Nine strictly correlated electrons in a three-dimensional harmonic dot

In continuous three-dimensional space, nine electrons have the angle-averaged density ρ of oscillator orbitals of unit length. By radial nodes and angular momentum, the occupations are 1 in (0, 0), 3 in (0, 1), 1 in (1, 0) and 4 in (0, 2). Pairs at distance d repel with w = 1/d. V is the least mean repulsion of any plan, a joint distribution of the 9 positions with density ρ.

Bounds on V and on integrals are rounded outwards (lower ones down, upper ones up), and percentages come from the printed numbers unless stated otherwise. The tangent's constant term is rounded down.

For a closed-form bound, project each position stereographically to a unit vector X in four dimensions, with r = 1.5 on the equator. Then 1/d = cc′/|X − X′| for c² = 3/(2.25 + r²). By its tangent in |X − X′|² near 1.5², 1/|X − X′| is at least 0.7037 + 0.2963 X·X′. The pair sums are squares of Σc and ΣcX less self-terms, and a mean square is at least the squared mean. With ∫ρc ≥ 7.179, ∫ρc² ≤ 5.911 and |∫ρcX| ≥ 0.33, this gives V ≥ ½[0.7037(7.179² − 5.911) + 0.2963(0.33² − 5.911)] ≥ 15.1.

Upper bounds. The mean number N(r) within r is 1, 2, … at r = 0.898, 1.17, 1.37, 1.54, 1.70, 1.87, 2.06, 2.32. Cut ρ into 1800 thin shells of equal weight, deal them into 200 equally likely configurations, optimize each one's angles and rotate it at random. Placing electrons at N(r) = t, 1 + t, 2 + t, … for 0 < t < 1 gives V ≤ 15.9138, the zigzag t, 2 − t, 2 + t, 4 − t, 4 + t, … gives 15.8751, and annealing the deal gives 15.8651 (7 s).

Lower bounds. Suppose w ≥ g = u(r) + u(r′) + Σ_{l≤L} K_l(r, r′) P_l(cos θ) at all radii and mutual angles θ, where each kernel K_l is positive semidefinite. Summed over all pairs and self-pairs, its term is a sum of squared multipole moments, which average at least those of ρ (zero for l > 0). So V ≥ 8∫ρu + ½∬ρρK₀ − ½Σ∫ρK_l(r, r). A semidefinite program finds g in 18 radial splines, and interval arithmetic checks it everywhere, lowering it slightly where needed. Gaps to the best plan are relative to its repulsion:
L | unknowns | V ≥ | gap | time | g at r = r′ = 1.6
0 | 171 | 11.8270 | 25% | 5 s | 0.312
1 | 342 | 15.1991 | 4.2% | 7 s | 0.439 + 0.183 cos θ
2 | 513 | 15.7365 | 0.81% | 8 s | 0.478 + 0.239 cos θ + 0.074 P₂
3 | 684 | 15.8417 | 0.15% | 9 s | 0.500 + 0.278 cos θ + 0.119 P₂ + 0.031 P₃
4 | 855 | no gain | 0.15% | 10 s | 0.500 + 0.278 cos θ + 0.119 P₂ + 0.031 P₃
Terms of g under 0.0005 in size are left out.

So 15.8417 ≤ V ≤ 15.8651. What follows is uncertified. In the best plan, multipole fluctuations account for 4% of the unrounded gap (l = 1), 19% (l = 2) and 4% (l = 3). The rest is any other l, w − g on the plan's pairs, and discretization.

The bound's derivative approximates the Kantorovich potential v = δV/δρ; a trap −v would balance the repulsion. The last three columns are averages over the best plan, for an electron at r and for the count within r:
r | N(r) | ρ | v − v(2.8) | r² × outward force | distance to nearest neighbour | count's variance
0.49 | 0.20 | 0.37 | 2.41 | 0.16 | 1.6 | 0.16
0.74 | 0.60 | 0.31 | 2.22 | 0.51 | 1.6 | 0.24
1 | 1.33 | 0.28 | 1.95 | 1.11 | 1.6 | 0.22
1.2 | 2.15 | 0.26 | 1.71 | 1.76 | 1.6 | 0.64
1.4 | 3.20 | 0.23 | 1.47 | 2.44 | 1.6 | 0.64
1.5 | 3.78 | 0.21 | 1.34 | 2.80 | 1.6 | 0.65
1.7 | 5.02 | 0.17 | 1.10 | 3.48 | 1.7 | 0.08
1.8 | 5.62 | 0.15 | 0.981 | 3.81 | 1.8 | 0.54
2 | 6.72 | 0.099 | 0.752 | 4.41 | 1.8 | 0.68
2.2 | 7.60 | 0.061 | 0.539 | 4.94 | 1.8 | 0.80
2.5 | 8.43 | 0.024 | 0.251 | 5.59 | 2.0 | 0.27
2.8 | 8.81 | 0.0077 | 0 | 6.08 | 2.2 | 0.15

How closely the rounded series for g follow w at r = r′ = 1.6 (rounded and not yet lowered, they can slightly exceed it):
θ | w | L = 1 | L = 2 | L = 4
15° | 2.394 | 0.616 | 0.775 | 0.900
30° | 1.207 | 0.597 | 0.731 | 0.825
45° | 0.817 | 0.568 | 0.665 | 0.721
60° | 0.625 | 0.531 | 0.588 | 0.611
75° | 0.513 | 0.486 | 0.510 | 0.514
90° | 0.442 | 0.439 | 0.441 | 0.441
105° | 0.394 | 0.392 | 0.387 | 0.391
120° | 0.361 | 0.348 | 0.349 | 0.360
150° | 0.324 | 0.281 | 0.317 | 0.324
180° | 0.312 | 0.256 | 0.313 | 0.310

Each program's dual is a relaxed pair distribution. In any plan 9 + 2⟨Σ_{i<j} P_l(cos θ)⟩ is a mean square, but these distributions need to keep it nonnegative only for l ≤ L:
l | L = 1 | L = 2 | L = 4 | plan
1 | 0.2 | 0.2 | 0.2 | 0.2
2 | −23 | 0.6 | 0.9 | 0.7
3 | 20 | −16 | 0.3 | 0.3
4 | 28 | 39 | 10 | 12
5 | −3 | 1.3 | 21 | 16
6 | −1.9 | 16 | 10 | 8

Some of the plan's configurations, as radii and angles from the outermost, with their repulsion before rounding:
2.1 at 0°, 2.0 at 79°, 1.8 at 79°, 1.7 at 139°, 1.6 at 72°, 1.6 at 117°, 1.4 at 80°, 1.4 at 146°, 0.39 at 41°: repulsion 16.2
3.3 at 0°, 2.1 at 144°, 1.9 at 116°, 1.7 at 97°, 1.7 at 97°, 1.4 at 70°, 1.4 at 70°, 1.1 at 36°, 0.57 at 178°: repulsion 15.6
2.8 at 0°, 2.3 at 136°, 2.0 at 120°, 1.7 at 100°, 1.7 at 95°, 1.3 at 70°, 1.3 at 67°, 1.0 at 45°, 0.69 at 177°: repulsion 15.7
2.7 at 0°, 2.3 at 133°, 2.0 at 115°, 1.8 at 107°, 1.6 at 89°, 1.4 at 77°, 1.2 at 64°, 0.97 at 46°, 0.79 at 177°: repulsion 15.7
2.5 at 0°, 2.5 at 131°, 2.0 at 115°, 1.8 at 104°, 1.6 at 91°, 1.4 at 76°, 1.2 at 66°, 0.93 at 47°, 0.86 at 177°: repulsion 15.7